Necessary and sufficient conditions for the finite-range well √r (1 − r) to bind

In the continuum in three dimensions, H = −∇² − g v(r) (ħ = 1, mass ½), with v(r) = √r (1 − r) for r < 1 and v = 0 beyond. For angular momenta ℓ = 0, 1, 3, 5, 6, 7 and 12, bound the coupling at which the first bound state appears.

Bounds and their coefficients are rounded outwards (lower bounds down, sufficient couplings up). The table of lower bounds and the errors come from the printed numbers.

With t = ln r and λ = ℓ + ½, a sector binds exactly when some w(t), which stands for √r times the radial function, has ∫(w′² + λ²w²) dt < g∫q w² dt, where q = r²v. Hölder's inequality and the sharp Sobolev inequality on the line then require g^p I(p) ≥ C(2λ)^(2p−1), with I(p) = ∫q^p dt and C = p^p Γ(p)²/((p − 1)^(p−1) Γ(2p)) (Glaser–Martin–Grosse–Thirring). p = 1 is Bargmann's condition.

I(1) = ∫₀¹ [r^(3/2) − r^(5/2)] dr = 2/5 − 2/7 = 4/35 ≈ 0.114286, so g ≥ 35λ/2
I(5/4) ≈ 0.0595110, so g ≥ 24.642λ^(6/5)
I(3/2) ≈ 0.0318058, so g ≥ 25.439λ^(4/3)
I(2) = ∫₀¹ [r⁴ − 2r⁵ + r⁶] dr = 1/5 − 1/3 + 1/7 = 1/105 ≈ 0.00952381, so g ≥ 23.664λ^(3/2)
I(3) = ∫₀¹ [r^(13/2) − 3r^(15/2) + 3r^(17/2) − r^(19/2)] dr = 2/15 − 6/17 + 6/19 − 2/21 = 32/33915 ≈ 0.000943535, so g ≥ 19.687λ^(5/3)
I(4) = ∫₀¹ [r⁹ − 4r¹⁰ + 6r¹¹ − 4r¹² + r¹³] dr = 1/10 − 4/11 + 1/2 − 4/13 + 1/14 = 1/10010 ≈ 0.0000999001, so g ≥ 17.163λ^(7/4)
I(6) = ∫₀¹ [r¹⁴ − 6r¹⁵ + 15r¹⁶ − 20r¹⁷ + 15r¹⁸ − 6r¹⁹ + r²⁰] dr = 1/15 − 3/8 + 15/17 − 10/9 + 15/19 − 3/10 + 1/21 = 1/813960 ≈ 1.22856×10⁻⁶, so g ≥ 14.416λ^(11/6)
p → ∞ is Hardy's bound. q peaks at r ≈ 0.714, where dq/dr = r^(3/2) (5 − 7r)/2 vanishes, and q ≤ 0.12321 gives g ≥ 8.1162λ².

The resulting lower bounds on g are:
ℓ | p = 1 | 5/4 | 3/2 | 2 | 3 | 4 | 6 | ∞
0 | 8.75 | 10.72 | 10.09 | 8.36 | 6.20 | 5.10 | 4.04 | 2.02
1 | 26.2 | 40.0 | 43.6 | 43.4 | 38.6 | 34.8 | 30.3 | 18.2
3 | 61.2 | 110 | 135 | 154.9 | 158.8 | 153.7 | 143 | 99.4
5 | 96.2 | 190 | 246 | 305 | 337.3 | 339.0 | 328 | 245
6 | 113 | 232 | 308 | 392 | 445 | 454.1 | 445 | 342
7 | 131 | 276 | 373 | 486 | 565 | 583.3 | 579 | 456
12 | 218 | 510 | 737 | 1045 | 1325 | 1426 | 1478 | 1268

Martin's s-wave condition is g² ∫v dr ∫r²v dr ≥ 1. Here ∫v dr = 2/3 − 2/5 = 4/15 ≈ 0.266667 and ∫r²v dr = 2/7 − 2/9 = 4/63 ≈ 0.0634921, so g ≥ 7.6.

Any trial w gives a sufficient coupling, the left side's integral over the right's. Calogero's has a kink at r = R, and the Sobolev optimizers are smooth.
ℓ = 0: √min(r/R, R/r) with R = 0.59 gives 1/0.083519, or 12.0. √sech(ln(r/0.54)) gives (3π/8)/0.104567, or 11.27.
ℓ = 1: min(r/R, R/r)^(3/2) with R = 0.63 gives 3/0.053553, or 56.1. √sech(3 ln(r/0.6)) gives (9π/8)/0.0766641, or 46.11.
ℓ = 3: min(r/R, R/r)^(7/2) with R = 0.67 gives 7/0.030395, or 231. sech²(7 ln(r/0.62)/4) gives (56/5)/0.0678090, or 165.2.
ℓ = 5: min(r/R, R/r)^(11/2) with R = 0.68 gives 11/0.020876, or 527. sech²(11 ln(r/0.65)/4) gives (88/5)/0.0505844, or 348.0.
ℓ = 6: min(r/R, R/r)^(13/2) with R = 0.69 gives 13/0.017997, or 723. sech³(13 ln(r/0.65)/6) gives (832/35)/0.0513820, or 462.7.
ℓ = 7: min(r/R, R/r)^(15/2) with R = 0.7 gives 15/0.015790, or 950. sech³(5 ln(r/0.66)/2) gives (192/7)/0.0461534, or 594.3.
ℓ = 12: min(r/R, R/r)^(25/2) with R = 0.7 gives 25/0.0097117, or 2575. sech⁵(5 ln(r/0.68)/2) gives (12800/231)/0.0370926, or 1493.9.

A validated node count gives the true thresholds, and relative errors are measured from the middle of its interval. The table has them for the better upper bound and for the best finite p above. Its last columns share out the latter's loss, unless that is negligible, between the two inequalities, in the true state (uncertified).
ℓ | between | upper bound's error | p | its error | Hölder's share | Sobolev's
0 | 10.959 and 10.960 | 2.8% | 5/4 | 2.2% | 89% | 11%
1 | 45.521 and 45.522 | 1.3% | 3/2 | 4.2% | 77% | 23%
3 | 163.27 and 163.28 | 1.2% | 3 | 2.7% | 75% | 25%
5 | 345.19 and 345.20 | 0.81% | 4 | 1.8% | 70% | 30%
6 | 460.23 and 460.24 | 0.54% | 4 | 1.3% | 74% | 26%
7 | 591.37 and 591.38 | 0.49% | 4 | 1.4% | 73% | 27%
12 | 1489.26 and 1489.27 | 0.31% | 6 | 0.76% | 69% | 31%